Effective mass along ∇x from the ground state's density, in an orthorhombic lattice with space group P2₁2₁2₁

In the infinite continuum, H = −∇² + (∇²√ρ)/√ρ has ground state √ρ, where

ρ = 1 + 0.25 C₁ − 0.25 C₂ − 0.5 C₃ + 0.6 C₄
C₁ = sin x cos y
C₂ = sin y cos z
C₃ = cos x sin z
C₄ = cos x cos y cos z

The coordinates are the phases of the reciprocal basis vectors, in which ∇² = ∂x² + 0.75∂y² + 1.25∂z². For small k along ∇x the lowest band is φ|k|². Bound φ = m/m*, which is also a mean-field condensate's superfluid fraction at this density.

Bounds are rounded outwards (lower ones down, upper ones up). Percentages come from the printed numbers.

For periodic u, the state √ρ exp(iκ(x + u)) has energy κ²J, where J = ⟨ρ|∇(x + u)|²⟩ is a mean over the cell. The best u is exact to order κ², so φ = min J. Subdividing the cell proves 0.14 ≤ ρ ≤ 1.86, so φ ≥ 0.14. By Cauchy–Schwarz, any conserved current also gives a lower bound. A uniform one gives φ ≥ 1/⟨1/ρ⟩ ≥ 0.82, and straight streamlines (Leggett) the mean of each line's harmonic mean, φ ≥ 0.85. At fixed x, ρ averages to 1, so no u(x) improves on φ ≤ 1.

Any u has a residual r = ∇·ρ∇(x + u), and correcting it would lower J by exactly ⟨r (−∇·ρ∇)⁻¹ r⟩. Replacing ρ there by its extremes puts the minimum between J − R/0.14 and J − R/1.86, where R = ⟨r (−∇²)⁻¹ r⟩. These 18 waves are needed, with −∇²f = tf:

wave | t | mean square
f₁ = cos x cos y | 1.75 | 1/4
f₂ = sin x sin z | 2.25 | 1/4
f₃ = sin x cos y cos z | 3 | 1/8
f₄ = cos z | 1.25 | 1/2
f₅ = cos y sin z | 2 | 1/4
f₆ = sin 2x | 4 | 1/2
f₇ = sin x sin 2y | 4 | 1/4
f₈ = cos 2y cos z | 4.25 | 1/4
f₉ = cos 2x cos z | 5.25 | 1/4
f₁₀ = cos x sin 2y cos z | 5.25 | 1/8
f₁₁ = cos 2x cos y sin z | 6 | 1/8
f₁₂ = sin x sin y sin 2z | 6.75 | 1/8
f₁₃ = sin 2x cos 2y | 7 | 1/4
f₁₄ = cos 2x cos 2y cos z | 8.25 | 1/8
f₁₅ = sin 2x cos 2z | 9 | 1/4
f₁₆ = sin x sin 2y cos 2z | 9 | 1/8
f₁₇ = sin 2x cos y sin 2z | 9.75 | 1/8
f₁₈ = sin 2x cos 2y cos 2z | 12 | 1/8

∇x·∇C₁ = f₁, ∇x·∇C₂ = 0, ∇x·∇C₃ = −f₂ and ∇x·∇C₄ = −f₃. So u = 0 has r = 0.25 f₁ + 0.5 f₂ − 0.6 f₃ and R = 0.25²×(1/4)/1.75 + 0.5²×(1/4)/2.25 + 0.6²×(1/8)/3 ≈ 0.05171, giving 0.630 ≤ φ ≤ 0.973, which gains nothing from below. Next vary u in f₁, f₂ and f₃.

−∇·(C₁∇f₁) = (1/2) f₆ + (7/8) f₁₃
−∇·(C₂∇f₁) = (5/4) f₁₀
−∇·(C₃∇f₁) = (3/8) f₅ + (11/8) f₁₁
−∇·(C₄∇f₁) = (3/8) f₈ + (1/2) f₉ + (7/8) f₁₄
−∇·(C₁∇f₂) = (5/8) f₅ − (13/8) f₁₁
−∇·(C₂∇f₂) = (7/4) f₁₂
−∇·(C₃∇f₂) = (1/2) f₆ − (9/8) f₁₅
−∇·(C₄∇f₂) = (9/8) f₁₇
−∇·(C₁∇f₃) = (5/16) f₄ + (11/16) f₈ − (13/16) f₉ − (19/16) f₁₄
−∇·(C₂∇f₃) = (5/8) f₇ + (5/4) f₁₆
−∇·(C₃∇f₃) = (21/16) f₁₇
−∇·(C₄∇f₃) = (1/4) f₆ + (7/16) f₁₃ + (9/16) f₁₅ + (3/4) f₁₈

With coefficients c₁, c₂ and c₃, J = 1 − 0.125 c₁ − 0.25 c₂ + 0.15 c₃ + 0.4375 c₁² + 0.5625 c₂² + 0.375 c₃². Near its minimum, u = 0.14 f₁ + 0.22 f₂ − 0.2 f₃ has J ≈ 0.9483 and
r = 0.005 f₁ + 0.005 f₂ + 0.015625 f₄ − 0.008125 f₅ + 0.0675 f₆ − 0.03125 f₇ + 0.002875 f₈ − 0.082625 f₉ + 0.04375 f₁₀ + 0.185625 f₁₁ + 0.09625 f₁₂ + 0.021875 f₁₃ − 0.132875 f₁₄ − 0.05625 f₁₅ − 0.0625 f₁₆ − 0.27975 f₁₇ + 0.09 f₁₈.
Then R ≈ 0.00352 (its largest parts being 29% from f₁₇, 20% from f₁₁ and 16% from f₆), so 0.923 ≤ φ ≤ 0.947. The best u has the symmetry of ∇x·∇ρ, and all such waves up to a cutoff give:

symmetrized waves in u | J ≤ | φ ≥ | φ ≤ | width/(1 − φ) | time
7 with t ≤ 3 | 0.949 | 0.923 | 0.947 | 43% | 1 ms
18 with t ≤ 6 | 0.947 | 0.932 | 0.946 | 25% | 1 ms
40 with t ≤ 11.25 | 0.9444 | 0.9416 | 0.9442 | 4.6% | 1 ms
88 with t ≤ 18.25 | 0.94393 | 0.94332 | 0.94389 | 1.0% | 2 ms
195 with t ≤ 32 | 0.943814 | 0.943734 | 0.943808 | 0.13% | 3 ms
435 with t ≤ 54 | 0.9437961 | 0.9437895 | 0.9437956 | 0.011% | 11 ms

So 1.0595514 ≤ m*/m ≤ 1.0595584. Second order in ρ − 1 gives 1 − 0.05171, which is provably too high, by about 8.0% of 1 − φ. Along ∇y, φ lies in [0.9741, 0.9742], so that direction is lighter. Along ∇z, φ lies in [0.9303, 0.9304], so that direction is heavier.

Changing the modulation gives:

ρ | second order | certified φ
1 + 0.125 C₁ − 0.125 C₂ − 0.25 C₃ + 0.3 C₄ | 0.9871 | [0.9868, 0.9869]
1 − 0.25 C₂ − 0.5 C₃ + 0.6 C₄ | 0.9572 | [0.9541, 0.9542]
1 + 0.25 C₁ − 0.5 C₃ + 0.6 C₄ | 0.9483 | [0.9443, 0.9444]
1 + 0.25 C₁ − 0.25 C₂ + 0.6 C₄ | 0.9761 | [0.9748, 0.9749]
1 + 0.25 C₁ − 0.25 C₂ − 0.5 C₃ | 0.9633 | [0.9614, 0.9615]